Density-matrix bounds for oxygen difluoride (OF₂) as the O–F1 bond stretches, (4e, 4o)

The model geometry is C2v, with these bond lengths in Å: each O–F 1.38. Angle: F1–O–F2 104°. From there O–F1 is set to r = 1.2, 1.38, 1.7, 2, 2.3 and 2.8 Å, the pieces moving rigidly. At each point H is the Coulomb Hamiltonian of 4 electrons in the 4 natural orbitals of a ¹A′ CASSCF/cc-pVDZ solution, with 11 inner orbitals (8 a′, 3 a″) kept full. This finite model is defined by its integrals in double precision, and its lower bounds say nothing about the continuum.

Orbitals at 1.38 Å (Cs labels; main atomic weights):
1 (a′): σ(O–F); F 2p 61%, O 2p 38%
2 (a′): σ(O–F); F 2p 50%, O 2p 49%
3 (a′): σ*(O–F); F 2p 44%, O 2p 41%
4 (a′): σ*(O–F); O 2p 55%, F 2p 38%

E(r) is H's lowest singlet eigenvalue, in millihartree (mEh) from −273.463 hartree. The correlation energy will mean its depth below the restricted Hartree–Fock solution of H that is reached from Φ, the closed-shell determinant of these orbitals with most weight in that state. How do the lower bounds hold up along this path, and do MP2 or coupled cluster fall below them?

Energy bounds are rounded outwards (lower ones down, upper ones up), and MP2, CCSD and CCSD(T) energies towards E. The bounds' gaps, and the percentages that follow, come from the printed numbers.

⟨H⟩ is linear in the one- and two-electron density matrices (the moments), so its minimum under conditions that every state obeys is a lower bound, here certified in interval arithmetic. The minimizing moments are called the optimum. With annihilators a, occupations n = a†a and their total N, ⟨B†B⟩ ≥ 0 for any linear combination B of monomials aa (D), a†a† (Q) or a†a (G). For aaa (T1) or a†aa (T2), the three-electron terms cancel in ⟨B†B + BB†⟩ ≥ 0. The moments are spin-invariant, and obey the sum rules ⟨X(N − 4)⟩ = ⟨XS_z⟩ = 0 for X = 1 or a†a.

Full CI gives the trial state Ψ (¹A′), which is numerically exact, so the gaps below are the lower bounds' own slack.
r | natural occupations | weight of Φ | correlation energy | E ≤
1.2 Å | 1.97 1.92 0.08 0.03 | 0.95 | 90.5 | −71.778
1.38 Å | 1.92 1.92 0.09 0.07 | 0.92 | 114 | −114.040
1.7 Å | 1.92 1.73 0.27 0.08 | 0.83 | 170 | −111.433
2 Å | 1.92 1.49 0.51 0.08 | 0.71 | 234 | −99.438
2.3 Å | 1.92 1.29 0.71 0.08 | 0.62 | 292 | −92.990
2.8 Å | 1.92 1.10 0.90 0.08 | 0.53 | 360 | −89.953

Lower bounds, with each gap as a share of the correlation energy:
r | DQ | DQG | DQG+T1 | DQG+T1+T2
1.2 Å | −159.3 (97%) | −73.629 (2.0%) | −72.028 (0.28%) | −71.803 (0.028%)
1.38 Å | −237.4 (108%) | −116.68 (2.3%) | −114.543 (0.44%) | −114.138 (0.086%)
1.7 Å | −256.3 (85%) | −115.06 (2.1%) | −112.129 (0.41%) | −111.589 (0.092%)
2 Å | −249.7 (64%) | −103.03 (1.5%) | −100.017 (0.25%) | −99.537 (0.042%)
2.3 Å | −250.6 (54%) | −95.84 (0.98%) | −93.396 (0.14%) | −93.025 (0.012%)
2.8 Å | −257.4 (47%) | −91.623 (0.46%) | −90.138 (0.051%) | −89.956 (0.00083%)
mean seconds | 0.02 | 0.03 | 0.05 | 0.1

Next is the DQG optimum, uncertified. An eigenvalue is the least value of a condition's mean square over B with coefficients of norm 1 (– if above −10⁻⁵).
r | DQG gap | largest difference from Ψ's occupations | T1 eigenvalue | T2 eigenvalue | gap closed by T1
1.2 Å | 1.851 | 0.0017 | −0.0028 | −0.0049 | 86%
1.38 Å | 2.64 | 0.0065 | −0.0050 | −0.0086 | 81%
1.7 Å | 3.627 | 0.0051 | −0.0098 | −0.017 | 81%
2 Å | 3.592 | 0.0053 | −0.012 | −0.020 | 84%
2.3 Å | 2.85 | 0.014 | −0.012 | −0.021 | 86%
2.8 Å | 1.670 | 0.020 | −0.013 | −0.021 | 89%

At 1.38 Å, Ψ has the leading weights |2200⟩ 0.921, |1111⟩ 0.036, |2020⟩ 0.017 (digits are occupations of that point's natural orbitals, in order). The DQG optimum violates T1, for example on orbitals 1 [σ(O–F)] and 3, 4 [σ*(O–F)]. Take B₁ = a₃↓a₃↑a₁↑ and B₂ = a₄↓a₄↑a₁↑ (braces are anticommutators).
rounded mean of | Ψ | DQG
{B₁†, B₁} = n₁↑n₃↑n₃↓ + (1−n₁↑)(1−n₃↑)(1−n₃↓) = 1 − n₁↑ − n₃↑ − n₃↓ + n₁↑n₃↑ + n₁↑n₃↓ + n₃↑n₃↓ | 0.0303 | 0.0394
{B₂†, B₂} = n₁↑n₄↑n₄↓ + (1−n₁↑)(1−n₄↑)(1−n₄↓) | 0.0113 | 0.0095
{B₁†, B₂} = [n₁↑ + (1−n₁↑)]a†₃↑a†₃↓a₄↓a₄↑ = a†₃↑a†₃↓a₄↓a₄↑ | 0.0181 | 0.0227
In the last column the cross term's size exceeds the Cauchy–Schwarz limit √(0.0394×0.0095) = 0.0193. For B = B₁ − 2B₂, ⟨B†B + BB†⟩ = 0.0394 + 4×0.0095 − 4×0.0227 = −0.0134, against 0.0031 in Ψ. Alone, this 2×2 block gives E ≥ −116.19, closing 19% of the gap.

That optimum also violates T2, for example on orbitals 1, 2 [σ(O–F)] and 3, 4 [σ*(O–F)]. Take B₁ = a†₂↓a₃↓a₁↑ and B₂ = a†₁↓a₄↓a₁↑.
rounded mean of | Ψ | DQG
{B₁†, B₁} = n₁↑(1−n₂↓)n₃↓ + (1−n₁↑)n₂↓(1−n₃↓) = n₂↓ − n₁↑n₂↓ + n₁↑n₃↓ − n₂↓n₃↓ | 0.0308 | 0.0394
{B₂†, B₂} = n₁↑(1−n₁↓)n₄↓ + (1−n₁↑)n₁↓(1−n₄↓) | 0.0209 | 0.0142
{B₁†, B₂} = −[n₁↑ + (1−n₁↑)]a†₁↓a†₃↓a₄↓a₂↓ = −a†₁↓a†₃↓a₄↓a₂↓ | 0.0248 | 0.0269
In the last column the cross term's size exceeds the Cauchy–Schwarz limit √(0.0394×0.0142) = 0.0237. For B = B₁ − 2B₂, ⟨B†B + BB†⟩ = 0.0394 + 4×0.0142 − 4×0.0269 = −0.0114, against 0.0152 in Ψ. Alone, this 2×2 block gives E ≥ −116.36, closing 12% of the gap.

At 1.7 Å, where the DQG gap is largest in mEh, Ψ has the leading weights |2200⟩ 0.828, |2020⟩ 0.128, |0202⟩ 0.034. The DQG optimum violates T1, for example on orbitals 1 [σ(O–F2)], 2 [σ(O–F1)], 3 [σ*(O–F1)] and 4 [σ*(O–F2)]. Take B₁ = a₄↑a₂↓a₂↑ and B₂ = a₃↑a₂↑a₁↓.
rounded mean of | Ψ | DQG
{B₁†, B₁} = n₂↑n₂↓n₄↑ + (1−n₂↑)(1−n₂↓)(1−n₄↑) = 1 − n₂↑ − n₂↓ − n₄↑ + n₂↑n₂↓ + n₂↑n₄↑ + n₂↓n₄↑ | 0.1618 | 0.1586
{B₂†, B₂} = n₁↓n₂↑n₃↑ + (1−n₁↓)(1−n₂↑)(1−n₃↑) | 0.0015 | 0.0002
{B₁†, B₂} = −[n₂↑ + (1−n₂↑)]a†₂↓a†₄↑a₃↑a₁↓ = −a†₂↓a†₄↑a₃↑a₁↓ | 0.0142 | 0.0259
In the last column the cross term's size exceeds the Cauchy–Schwarz limit √(0.1586×0.0002) = 0.0056. For B = B₁ − 4B₂, ⟨B†B + BB†⟩ = 0.1586 + 16×0.0002 − 8×0.0259 = −0.0454, against 0.0722 in Ψ. Alone, this 2×2 block gives E ≥ −114.05, closing 28% of the gap.

That optimum also violates T2, for example on orbitals 1 [σ(O–F2)], 2 [σ(O–F1)], 3 [σ*(O–F1)] and 4 [σ*(O–F2)]. Take B₁ = a†₃↓a₄↑a₂↓ and B₂ = a†₃↓a₃↑a₁↓.
rounded mean of | Ψ | DQG
{B₁†, B₁} = n₂↓(1−n₃↓)n₄↑ + (1−n₂↓)n₃↓(1−n₄↑) = n₃↓ − n₂↓n₃↓ + n₂↓n₄↑ − n₃↓n₄↑ | 0.1616 | 0.1587
{B₂†, B₂} = n₁↓n₃↑(1−n₃↓) + (1−n₁↓)(1−n₃↑)n₃↓ | 0.0019 | 0.0002
{B₁†, B₂} = [(1−n₃↓) + n₃↓]a†₂↓a†₄↑a₃↑a₁↓ = a†₂↓a†₄↑a₃↑a₁↓ | −0.0142 | −0.0259
In the last column the cross term's size exceeds the Cauchy–Schwarz limit √(0.1587×0.0002) = 0.0056. For B = B₁ + 4B₂, ⟨B†B + BB†⟩ = 0.1587 + 16×0.0002 − 8×0.0259 = −0.0453, against 0.0784 in Ψ. Alone, this 2×2 block gives E ≥ −114.73, closing 9.1% of the gap.

At 2.8 Å, Ψ has the leading weights |2200⟩ 0.528, |2020⟩ 0.428, |0202⟩ 0.022. The DQG optimum violates T1, for example on orbitals 1 [σ(O–F2)], 2 [σ(O–F1)], 3 [σ*(O–F1)] and 4 [σ*(O–F2)]. Take B₁ = a₄↓a₄↑a₂↑ and B₂ = a₄↑a₃↓a₁↑.
rounded mean of | Ψ | DQG
{B₁†, B₁} = n₂↑n₄↑n₄↓ + (1−n₂↑)(1−n₄↑)(1−n₄↓) = 1 − n₂↑ − n₄↑ − n₄↓ + n₂↑n₄↑ + n₂↑n₄↓ + n₄↑n₄↓ | 0.4502 | 0.4524
{B₂†, B₂} = n₁↑n₃↓n₄↑ + (1−n₁↑)(1−n₃↓)(1−n₄↑) | 0.0024 | 0.0000
{B₁†, B₂} = −[n₄↑ + (1−n₄↑)]a†₂↑a†₄↓a₃↓a₁↑ = −a†₂↑a†₄↓a₃↓a₁↑ | −0.0279 | −0.0403
In the last column B₂ has a mean square of about zero, which by Cauchy–Schwarz leaves no room for such a cross term. For B = B₁ + 7B₂, ⟨B†B + BB†⟩ = 0.4524 + 49×0.0000 − 14×0.0403 = −0.1118, against 0.1772 in Ψ. Alone, this 2×2 block gives E ≥ −91.379, closing 15% of the gap.

MP2, CCSD (iterated from the CISD amplitudes) and CCSD(T) are floating-point values for the same H, on the restricted Hartree–Fock solution that Φ relaxes to. A value below a lower bound is marked with the first rung that shows it. A ? means that the printed bounds do not decide. Unmarked values lie above E.
r | HOMO–LUMO gap (hartree) | MP2 | CCSD | CCSD(T)
1.2 Å | 1.06 | −42.4 | −71.53 | −71.726
1.38 Å | 1.02 | −75.6 | −113.62 | −113.954
1.7 Å | 0.63 | −47.9 | −110.90 | −111.482 ?
2 Å | 0.44 | −12.4 | −99.14 | −99.90 < DQG+T1+T2
2.3 Å | 0.33 | 1.9 | −93.043 < DQG+T1+T2 | −93.90 < DQG+T1
2.8 Å | 0.23 | −28.3 | −90.45 < DQG+T1 | −91.26 < DQG+T1
CCSD(T) is below this H's exact energy at 2 Å, 2.3 Å and 2.8 Å, at 2.8 Å by at least −89.956 − (−91.26) = 1.304 mEh (0.36% of the correlation energy). CCSD is below this H's exact energy at 2.3 Å and 2.8 Å, at 2.8 Å by at least −89.956 − (−90.45) = 0.494 mEh (0.14% of the correlation energy).

One point's lower bound and another's upper bound enclose E(2.8 Å) − E(1.38 Å), which the trial energies put at 24.087.
conditions | at least | at most | width over that
DQG | −91.623 − (−114.040) = 22.417 | −89.953 − (−116.68) = 26.727 | 18%
DQG+T1 | −90.138 − (−114.040) = 23.902 | −89.953 − (−114.543) = 24.59 | 2.9%
DQG+T1+T2 | −89.956 − (−114.040) = 24.084 | −89.953 − (−114.138) = 24.185 | 0.42%
DQG+T1 proves that 1.38 Å is the lowest of these points in this orbital space, whereas DQG cannot rule out 1.7 Å.